Bounds on the spin states of a ligand-bridged chain of three spin-1 ions, with an extra electron

The cluster has eight orbitals and 11 electrons, with model parameters in eV:
- ions A, B and C: orbitals d₁ and d₂ at ε = −5.4; U = 5, J = 0.8
- ligands L and M: orbital p at ε = 0; no interaction
Each atom has Σ εᵢnᵢ + U Σ nᵢ↑nᵢ↓, plus Kanamori's (U − 5J/2)nᵢnⱼ − 2J Sᵢ·Sⱼ + J(c†ᵢ↑c†ᵢ↓cⱼ↓cⱼ↑ + h.c.) for each pair of its orbitals. The hopping −t Σσ (c†ᵢσ cⱼσ + h.c.) has t = 1.2 for A(d₁)–L(p), B(d₁)–L(p), B(d₁)–M(p) and C(d₁)–M(p).

E(S) is this finite model's lowest energy with total spin S, measured from −21.6 eV, the rounded minimum without hopping. Which spin is lowest, and how much of the Hilbert space does a proof need?

Bounds are rounded outwards (lower ones down, upper ones up, after a tiny safety margin that can shift even round values). Unless stated otherwise, differences and percentages come from the printed numbers.

Write n(s) for an atom with n electrons and spin s. The atomic multiplets used below are
- A, B and C: 2(1) at −8.2; 2(0) at −6.6 and −5; 3(1/2) at −5.2; 4(0) at 0.4
- L and M: 0 for any filling

Sort the states of spin S into classes by the multiplet on each atom, merging classes that differ by a symmetry of the bond pattern. If a state's parts have lengths xₖ, then ⟨H⟩ ≥ Σ fₖxₖ² − 2Σ τₖₗxₖxₗ, where fₖ is class k's atomic energy and τₖₗ, for l < k, is the norm of the hopping between two classes. So this comparison matrix's lowest eigenvalue bounds E(S) from below. H also conserves the parity of the electron count in each of {A(d₁), L(p), B(d₁), M(p), C(d₁)}, A(d₂), B(d₂) and C(d₂), so each parity sector can have its own matrix, and E(S) is at least the least of their bounds. Numerically a lowest state lies in (odd, odd, odd, even) for S = 1/2, (odd, odd, even, odd) for S = 3/2 and (even, odd, odd, odd) for S = 5/2. There the matrix has 52 classes for S = 1/2, 25 classes for S = 3/2 and six classes for S = 5/2, of which the table lists the main ones.

class | A L B M C | f | τ to earlier rows, S = 1/2 | τ to earlier rows, S = 3/2 | τ to earlier rows, S = 5/2 | x² at the bound, S = 1/2 | true weight
1 | 2(1) 2(0) 3(1/2) 2(0) 2(1) | 0 | no such state | – | – | – | –
2 | 3(1/2) 2(0) 2(1) 2(0) 2(1) | 0 | – | no such state | – | 0.322 | 0.613
3 | 2(1) 2(0) 3(1/2) 2(0) 2(0) | 1.6 | – | – | no such state | 0.020 | 0.016
4 | 3(1/2) 2(0) 2(0) 2(0) 2(1) | 1.6 | – | – | no such state | 0.057 | 0.0002
5 | 3(1/2) 2(0) 2(1) 2(0) 2(0) | 1.6 | – | no such state | no such state | 0.045 | 0.001
6 | 3(1/2) 1(1/2) 3(1/2) 2(0) 2(1) | 3 | 1.20 to 2, 1.20 to 3, 1.20 to 4 | 1.70 to 1, 1.20 to 3, 1.20 to 4 | 1.70 to 1, 1.20 to 2 | 0.092 | 0.095
7 | 3(1/2) 2(0) 2(1) 1(1/2) 3(1/2) | 3 | 1.20 to 2, 1.20 to 5 | no such state | 1.20 to 2 | 0.163 | 0.101
8 | 3(1/2) 2(0) 3(1/2) 1(1/2) 2(1) | 3 | 1.20 to 2, 1.20 to 4 | 1.20 to 4 | 1.20 to 2 | 0.065 | 0.073
9 | 3(1/2) 2(0) 2(0) 2(0) 2(1) | 3.2 | no such state | 1.20 to 6, 1.20 to 8 | no such state | – | –
10 | 3(1/2) 1(1/2) 3(1/2) 2(0) 2(0) | 4.6 | 1.20 to 3, 1.20 to 5 | 1.20 to 3 | no such state | 0.024 | 0.003
11 | 3(1/2) 2(0) 2(0) 1(1/2) 3(1/2) | 4.6 | 1.20 to 4 | 1.20 to 4 | no such state | 0.027 | 0.002
12 | 2(1) 2(0) 4(0) 1(1/2) 2(1) | 5.6 | no such state | 1.70 to 1 | no such state | – | –
13 | 4(0) 1(1/2) 2(1) 2(0) 2(1) | 5.6 | 1.20 to 2 | no such state | no such state | 0.016 | 0.030
14 | 3(1/2) 1(1/2) 3(1/2) 1(1/2) 3(1/2) | 6 | 1.20 to 6, 1.70 to 7, 1.70 to 10, 1.47 to 11 | 1.70 to 6, 1.20 to 10, 1.47 to 11 | 1.70 to 6, 1.70 to 7 | 0.043 | 0.016
the rest | … | … | … | … | … | 0.126 | 0.050

With their entries unrounded, the whole matrices' lowest eigenvalues are at least −2.299, −1.904 and −1.485. Next, keep all states below a cut in f. Alone they give an upper bound. Keeping their coupling to the rest, whose own block is replaced by floors from its comparison matrix, gives a lower bound. For S = 1/2 the cuts keep 12, 36, 324, 582 and 954 of 1008 states. The last row is a verified diagonalization, and the others took 7.3 s in all.

method | E(1/2) | E(3/2) | E(5/2)
classes by charge alone | ≥ −3.288 | ≥ −3.088 | ≥ −1.779
classes by multiplet | ≥ −3.103 | ≥ −2.914 | ≥ −1.779
classes by multiplet and parity | ≥ −2.299 | ≥ −2.199 | ≥ −1.485
cut at 1 eV | [−2.299, 0.001] | [−2.199, 0.001] | [−1.485, 0.001]
cut at 3 eV | [−2.299, 0.001] | [−2.199, 0.001] | [−1.485, 0.001]
cut at 6 eV | [−2.067, −1.329] | [−1.882, −1.333] | [−1.485, −1.330]
cut at 10 eV | [−1.622, −1.594] | [−1.601, −1.568] | [−1.485, −1.484]
cut at 16 eV | [−1.620, −1.619] | [−1.601, −1.600] | [−1.485, −1.484]
all states | [−1.6192, −1.6191] | [−1.6005, −1.6004] | [−1.4842, −1.4841]

For S = 1/2 the multiplet bound in the sector shown misses the last row's upper end by 0.6799 eV, or 42% of |E(1/2)|, which measures the gain from hopping. Making the true state's couplings between classes all negative accounts for 0.4% of the unrounded slack; that part is interference around loops of classes. The ground state is a doublet, and the quartet is 18.6 to 18.8 meV higher. Given its upper bound, the rows down to the cut at 10 eV already exclude the other spins shown.

With every hopping scaled, the bound by multiplet and parity and a numerical eigenvector give these brackets.

factor | E(1/2) | E(3/2) | E(5/2) | width/|E(1/2)|
0.25 | [−0.124, −0.112] | [−0.1231, −0.1151] | [−0.11716, −0.11715] | 11%
0.5 | [−0.518, −0.433] | [−0.516, −0.437] | [−0.44038, −0.44037] | 20%
1.5 | [−4.979, −3.424] | [−4.662, −3.549] | [−2.80285, −2.80284] | 45%
2 | [−7.950, −5.969] | [−7.398, −5.822] | [−4.24948, −4.24947] | 33%